Building a superpotential for a potential that changes its power, one function at a time

In the continuum in three dimensions, H = −∇² + V(r) (ħ = 1, mass ½), with V(r) = 4r²/√(1 + r²). Bound the lowest level E with ℓ = 0 and with ℓ = 1 by factorizing H. Errors are relative to the kinetic energy.

Bounds are rounded outwards (lower ones down, upper ones up). Errors come from the printed numbers, unless stated otherwise.

For ℓ = 0 and any φ(r), let A = d/dr − 1/r + φ. On reduced radial functions H = A†A + L, where L = V + φ′ + 2φ/r − φ², so E ≥ inf L (Barta), as A†A ≥ 0. If the solution of Au = 0 has a finite norm and energy, it gives the upper bound ⟨L⟩. Maximizing inf L is a convex problem. Of 32 candidate terms, each step adds the one that does best and can be rounded and proved in interval arithmetic, with near ties going to the shorter formula. A few of the others, picked by rank, are compared with it, using unrounded and uncertified optima. The tables give each step's bounds, L at a few radii, and the time to round and prove the lower bound. Errors are measured from the middle of the node count's interval.

1. Alone, r/√(4 + r²) leaves an error of 3.4%. Using r/(4 + r²) instead would make it 4.3 times as large, and using r e^(−0.25r²) instead would make it 6.3 times as large. With φ = 3.16r/√(4 + r²), L = 4r²/√(1 + r²) + 9.48/√(4 + r²) − 9.9856r²/(4 + r²) − 3.16r²/(4 + r²)^(3/2) ≥ 4.73, tightest at r ≈ 1.4. Here u = r exp(−3.16√(4 + r²)).
2. Adding r e^(−4r²) removes 57% of the error. That gain would be 88% as large with r/(0.25 + r²), 82% with e^(−r) and 69% with 1/r. With φ = 3.113r/√(4 + r²) + 0.05r e^(−4r²), L = 4r²/√(1 + r²) + 9.339/√(4 + r²) − 9.690769r²/(4 + r²) − 3.113r²/(4 + r²)^(3/2) + 0.15e^(−4r²) − 0.4r²e^(−4r²) − 0.3113r²e^(−4r²)/√(4 + r²) − 0.0025r²e^(−8r²) ≥ 4.769, tightest at r ≈ 0.50 and 1.3. Here u = r exp(0.00625e^(−4r²) − 3.113√(4 + r²)).
3. Adding r e^(−0.25r²) removes 17% of the error. That gain would be 52% as large with r/(4 + r²), under 1% with e^(−r) and under 1% with a constant. With φ = 3.3r/√(4 + r²) + 0.07r e^(−4r²) − 0.098r e^(−0.25r²), φ′ = 13.2/(4 + r²)^(3/2) + 0.07(1 − 8r²)e^(−4r²) + 0.049(r² − 2)e^(−0.25r²) and L ≥ 4.774, tightest at r ≈ 0.53 and 1.4.
4. Adding r e^(−r²) removes 95% of the error. That gain would be 99% as large with r/√(1 + r²). With φ = 3.65r/√(4 + r²) + 0.014r e^(−4r²) − 0.3408r e^(−0.25r²) + 0.1031r e^(−r²), φ′ = 14.6/(4 + r²)^(3/2) + 0.014(1 − 8r²)e^(−4r²) + 0.1704(r² − 2)e^(−0.25r²) + 0.1031(1 − 2r²)e^(−r²) and L ≥ 4.7975, tightest at r ≈ 0.51, 1.1 and 1.9.

A validated node count gives 4.7988091 < E < 4.7988092, with a kinetic energy near 2.00.
step | lower | error | upper | error | L(0.2) | L(0.53) | L(0.93) | L(1.4) | L(2) | time
1 | 4.73 | 3.4% | 4.7999 | 0.055% | 4.759 | 4.819 | 4.801 | 4.731 | 4.956 | 20 ms
2 | 4.769 | 1.5% | 4.8010 | 0.11% | 4.801 | 4.770 | 4.784 | 4.776 | 5.062 | 40 ms
3 | 4.774 | 1.2% | 4.79945 | 0.032% | 4.834 | 4.774 | 4.802 | 4.776 | 4.922 | 50 ms
4 | 4.7975 | 0.065% | 4.798827 | 0.00089% | 4.8014 | 4.7976 | 4.7980 | 4.7987 | 4.7994 | 90 ms

Refitting without one term multiplies the final unrounded error by 170 (r/√(4 + r²)), 5.2 (r e^(−4r²)), 24 (r e^(−0.25r²)) and 20 (r e^(−r²)). At step 4 the dual optimum (uncertified), the lowest-energy distribution that these terms can't rule out, puts probabilities 0.34, 0.54 and 0.12 at r ≈ 0.488, 1.08 and 1.88. Its ⟨r⟩ ≈ 0.975 and ⟨V⟩ ≈ 2.80 compare with the true 0.973 and 2.80.

For ℓ = 1, L = V + φ′ + 4φ/r − φ².

1. Alone, r e^(−0.2r) leaves an error of 1.4%. Using r/√(4 + r²) instead would make it 2.5 times as large, and using √r instead would make it 8.0 times as large. With φ = 1.6r e^(−0.2r), L = 8e^(−0.2r) − 0.32r e^(−0.2r) + 4r²/√(1 + r²) − 2.56r²e^(−0.4r) ≥ 7.397, tightest at r ≈ 1.3.
2. Adding r e^(−0.25r²) removes 62% of the error. That gain would be 98% as large with r/√(4 + r²). With φ = 1.68r e^(−0.2r) − 0.078r e^(−0.25r²), L = 8.4e^(−0.2r) − 0.336r e^(−0.2r) + 4r²/√(1 + r²) − 2.8224r²e^(−0.4r) − 0.39e^(−0.25r²) + 0.039r²e^(−0.25r²) + 0.26208r²e^(−0.05r(4 + 5r)) − 0.006084r²e^(−0.5r²) ≥ 7.423, tightest at r ≈ 0.80 and 1.8.
3. Adding r/(4 + r²) removes 32% of the error. That gain would be 70% as large with r e^(−0.04r²). With φ = 1.5r e^(−0.2r) − 0.35r e^(−0.25r²) + 1.817r/(4 + r²), φ′ = 0.3(5 − r)e^(−0.2r) + 0.175(r² − 2)e^(−0.25r²) − 1.817(2 + r)(r − 2)/(4 + r²)² and L ≥ 7.428, tightest at r ≈ 1.0 and 1.9.

A validated node count gives 7.4388 < E < 7.4389, with a kinetic energy near 2.95.
step | lower | error | upper | error | L(0.4) | L(0.89) | L(1.3) | L(1.9) | L(3) | time
1 | 7.397 | 1.4% | u ∉ L² | – | 7.512 | 7.404 | 7.397 | 7.458 | 8.308 | 10 ms
2 | 7.423 | 0.54% | u ∉ L² | – | 7.507 | 7.426 | 7.433 | 7.426 | 7.922 | 30 ms
3 | 7.428 | 0.37% | u ∉ L² | – | 7.550 | 7.431 | 7.432 | 7.429 | 7.774 | 50 ms

At step 3 the dual optimum (uncertified), the lowest-energy distribution that these terms can't rule out, puts probabilities 0.598 and 0.402 at r ≈ 1.01 and 1.94. Its ⟨r⟩ ≈ 1.38 and ⟨V⟩ ≈ 4.49 compare with the true 1.38 and 4.49.